Energy bounds for the spin-½ Heisenberg chain with bonds from the substitution A → ABB, B → AA

An infinite chain has spins Sₙ of length ½ (ħ = 1). A bond of type A adds −0.5 Sₙ·Sₙ₊₁ to H, and one of type B adds Sₙ·Sₙ₊₁. The letters are those of the infinite word that A → ABB, B → AA generates. Bound the ground-state energy per site, e.

Bounds are rounded outwards (lower ones down, upper ones up). Gaps come from the printed bounds.

The word begins ABBAAAAABBABBABBABBABBAA. The letter counts transform by [[1, 2], [2, 0]], with leading eigenvalue (1 + √17)/2, so A and B have frequencies (−3 + √17)/2 and (5 − √17)/2. Counting longer words in the substituted ones gives theirs likewise. Share each term equally among the windows of three spins that hold it. H is the sum of the windows' operators, so e is at least the mean of their lowest levels.

bonds | frequency | operator | lowest level
AA | (−11 + 3√17)/4 | −0.25 S₁·S₂ − 0.25 S₂·S₃ | −0.125
AB | (5 − √17)/4 | −0.25 S₁·S₂ + 0.5 S₂·S₃ | −(1 + 2√7)/16 ≈ −0.3932
BA | (5 − √17)/4 | 0.5 S₁·S₂ − 0.25 S₂·S₃ | −(1 + 2√7)/16 ≈ −0.3932
BB | (5 − √17)/4 | 0.5 S₁·S₂ + 0.5 S₂·S₃ | −0.5

So e ≥ −0.3249.

On four spins equal shares give −0.3116. Shares may depend on the word, if they still add up along the chain. These optimized and rounded ones do better:

bonds | frequency | operator | lowest level
AAA | (−33 + 9√17)/16 | −0.25 S₁·S₂ − 0.25 S₃·S₄ | −0.125
AAB | (−11 + 3√17)/16 | −0.25 S₁·S₂ | −0.0625
ABB | (5 − √17)/4 | −0.25 S₁·S₂ + 0.5 S₂·S₃ + 0.5 S₃·S₄ | −0.5471
BAA | (−11 + 3√17)/16 | −0.25 S₃·S₄ | −0.0625
BAB | (31 − 7√17)/16 | 0 | 0
BBA | (5 − √17)/4 | 0.5 S₁·S₂ + 0.5 S₂·S₃ − 0.25 S₃·S₄ | −0.5471

So e ≥ −0.2827.

On five spins equal shares give −0.3015. These optimized and rounded ones do better:

bonds | frequency | operator | lowest level
AAAA | (−11 + 3√17)/8 | −0.25 S₂·S₃ − 0.25 S₃·S₄ | −0.125
AAAB | (−11 + 3√17)/16 | 0 | 0
AABB | (−11 + 3√17)/16 | −0.25 S₁·S₂ − 0.25 S₂·S₃ + 0.25 S₃·S₄ + 0.25 S₄·S₅ | −0.3624
ABBA | (5 − √17)/4 | −0.25 S₁·S₂ + 0.5 S₂·S₃ + 0.5 S₃·S₄ − 0.25 S₄·S₅ | −(1 + √14)/8 ≈ −0.5927
BAAA | (−11 + 3√17)/16 | 0 | 0
BABB | (31 − 7√17)/16 | 0.25 S₃·S₄ + 0.25 S₄·S₅ | −0.25
BBAA | (−11 + 3√17)/16 | 0.25 S₁·S₂ + 0.25 S₂·S₃ − 0.25 S₃·S₄ − 0.25 S₄·S₅ | −0.3624
BBAB | (31 − 7√17)/16 | 0.25 S₁·S₂ + 0.25 S₂·S₃ | −0.25

So e ≥ −0.2802.

From above, cut the chain into blocks in symmetrized ground states, so that cut bonds average to zero. For example, open blocks have ground energies −0.125 for A, −0.750 for B, −0.375 for AAA, −0.908 for AAB, −1.094 for ABB and −1.521 for BAB. Optimized cuts give e ≤ −0.199 for blocks of up to 2 spins, −0.251 for 4, −0.259 for 6, −0.264 for 8, −0.2678 for 10, −0.2687 for 12 and −0.2701 for 14. With up to six, the main blocks are BBABB (40% of the spins), BBAAA (18%) and AAA (12%). After 7 substitutions A and B become blocks of 803 and 622 spins that tile the chain with the frequencies of A and B. On them, matrix-product states of bond dimension 16 have energies of at most −225.024 and −167.240, so the mean energy over the mean length gives e ≤ −0.27595.

In the optimized lower bounds below, each window may pass to the next any operator on their common spins, which can beat the shares printed above. A gap is the distance to −0.27595, as a fraction of |e| ≈ 0.27595.

spins | words | equal shares | gap | optimized | gap | time
3 | 4 | −0.3249 | 18% | −0.3249 | 18% | 0.1 s
4 | 6 | −0.3116 | 13% | −0.2811 | 1.9% | 0.2 s
5 | 8 | −0.3015 | 9.3% | −0.2771 | 0.42% | 0.5 s
6 | 10 | −0.297 | 7.6% | −0.27658 | 0.23% | 0.9 s
7 | 12 | −0.294 | 6.5% | −0.27628 | 0.12% | 2 s
8 | 14 | −0.291 | 5.5% | −0.27626 | 0.11% | 7 s

Hence −0.27626 ≤ e ≤ −0.27595. The lower bound comes from the optimized windows of eight spins in this table, by a separate certificate that is not printed.